Local-energy lower bounds in the ¹Pᵉ sector of charges −1, −1, +5 with masses 1, 1, 8

Particles 1, 2 and 3 have charges −1, −1, +5 and masses 1, 1, 8, and move in continuous space. The first two are identical, with spin ½. With ħ = 1,
H = p₁²/2 + p₂²/2 + p₃²/16 − 5/r₁ − 5/r₂ + 1/r₁₂,
where r₁ and r₂ are measured from particle 3 and p₃ = −p₁ − p₂.
The ¹Pᵉ sector has L = 1, even parity and symmetry in the positions of 1 and 2. It has no s orbitals, so its continuum starts at E∞ = −25/9, the 2p energy of the pair (1, 3), whose reduced mass is 8/9. Bound the bottom E₁ of its spectrum from below without knowing any higher level, with gaps relative to the binding energy B = E∞ − E₁.

Bounds and the final range are rounded outwards (lower ends down, upper ends up). Gaps come from the printed numbers.

Barta's inequality. Every function of the sector with L_z = 1 is A times a function of r₁, r₂, r₁₂, with wⱼ = xⱼ + iyⱼ and A = w₁z₂ − z₁w₂. Exchange symmetry forces a node on r₁ = r₂. Take φ = N exp(−S) with N = A(r₂² − r₁²), which needn't be normalizable. Writing ψ = φf gives ⟨H⟩ = ∫ |φ|² Σᵢ|∇ᵢf|²/(2mᵢ) + ⟨Hφ/φ⟩, so E₁ is at least the infimum of the local energy Hφ/φ = V + Σᵢ(ΔᵢS − |∇ᵢS|² + 2∇ᵢS·∇ᵢN/N)/(2mᵢ), as the kinetic energy annihilates N. The poles of the potential V cancel if S's slope in each distance is exactly that pair's reduced mass times its attraction, divided by 1 plus the order of N's zero where that pair meets, here (8/9) × 5/2 and −0.5 × 1/3. That gives S₀ = (20/9)r₁ + (20/9)r₂ − (1/6)r₁₂ and, with θᵢ the angle at particle i,
Hφ/φ = −67/12 + (10/27) cos θ₁ + (10/27) cos θ₂ − (50/81) cos θ₃ + (5 + (5/9) cos θ₃)/(r₁ + r₂),
whose last term is positive and vanishes far out. The rest is least on a straight line, since a stationary triangle would need all three cosines' coefficients to share a strict sign. With particle 1, 2 or 3 in the middle it is −2009/324, −2009/324 or −1369/324, so E₁ ≥ −2009/324. Dropping the repulsion and p₃² gives −325/72, which is better. From above, 142 Hylleraas terms give E₁ ≤ −3.669663, which sets the scale B ≈ 0.8919.

Cubic corrections. Take S = S₀ + P/(ℓ² + r₁² + r₂²) with ℓ = 10, where the cubic P leaves those slopes unchanged wherever two particles meet. Hφ/φ is concave in P, so the best P solves a convex problem. Its terms were dropped one at a time, always the one least missed on a sample of triangles. The table admits them in the reverse order, and gives the best bound so far:
term added | E₁ ≥ | gap/B
(r₁³ + r₂³) | −4.78 | 1.2
(r₁ + r₂)(r₁r₂ − r₁₂²) | −4.64 | 1.1
r₁₂² | −4.287 | 0.69
r₁₂³ | −4 | 0.37
(r₁² + r₂²) | −3.906 | 0.26
[r₁r₂(r₁ + r₂ − r₁₂) + r₁₂(r₁² + r₂²)/2] | −3.872 | 0.23
With all the terms, ℓ = 0.9 gives −4.248, ℓ = 2 gives −4.133 and ℓ = 4 gives −3.986.

Certificates. Clearing denominators turns Hφ/φ − E into a polynomial of degree 12, and its Bernstein coefficients are checked to be nonnegative on boxes of size and shape that cover all triangles, however large. With P's coefficients rounded, which can cost a little,
P = −1.8(r₁³ + r₂³) proves E₁ ≥ −4.78;
P = 3.4r₁₂² − 1.8(r₁³ + r₂³) − 0.06(r₁ + r₂)(r₁r₂ − r₁₂²) proves E₁ ≥ −4.301;
P = −9.3(r₁² + r₂²) + 3.7r₁₂² − 1.2(r₁³ + r₂³) − 0.19r₁₂³ − 0.31(r₁ + r₂)(r₁r₂ − r₁₂²) proves E₁ ≥ −3.913. On a few triangles, the local energy of S₀ compares as follows with that for the last P, whose three parts use the unrounded slopes:
r₁, r₂, r₁₂ | Hφ/φ for S₀ | S's three slopes | V | terms linear in S | quadratic term | Hφ/φ
3, 6, 3 | −5.58 | 1.68, 0.885, 0.0665 | −2.17 | 1.69 | −2.17 | −2.65
3, 6, 9 | −3.73 | 1.74, 0.849, 0.321 | −2.3889 | 1.5540 | −2.8555 | −3.6904
3, 15, 12 | −5.89 | 2.10, 0.483, 0.254 | −1.92 | 1.79 | −2.38 | −2.51
3, 15, 18 | −3.98 | 2.21, 0.411, 0.281 | −1.94 | 1.76 | −3.56 | −3.74
6, 9, 12 | −4.53 | 1.45, 0.718, 0.379 | −1.306 | 0.657 | −2.206 | −2.855
12, 15, 3 | −5.99 | 1.46, 1.07, −0.0232 | −0.42 | 0.37 | −2.04 | −2.09

What holds the cubic bound down at ℓ = 10. The dual optimum (uncertified) is a distribution over the triangles where Hφ/φ is least, here with r₁ ≤ r₂. Each row merges nearby triangles and shows the heaviest:
weight | r₁, r₂, r₁₂
46% | 0.32, 2.92, 2.60 (flat)
43% | 2.33, 2.43, 4.59
8% | infinitely large, as 0.24 : 0.97 : 1.00
3% | infinitely large, as ≈ 0 : 1.00 : 1.00 (flat)
< 1% | all others

Higher degrees. Take S = S₀ + P/(ℓ² + r₁² + r₂²)ⁿ, with P of degree 2n + 1 and ℓ from a coarse scan:
n | coefficients | ℓ | E₁ ≥ | gap/B | seconds
1 | 6 | 10 | −3.872 | 0.23 | 0.3
2 | 23 | 7 | −3.6841 | 0.016 | 2
3 | 55 | 4 | −3.67236 | 0.0030 | 10
4 | 106 | 4 | −3.669939 | 3.1e-4 | 40
So −3.669939 ≤ E₁ ≤ −3.669663. The binding energy lies between 0.891885 and 0.892162.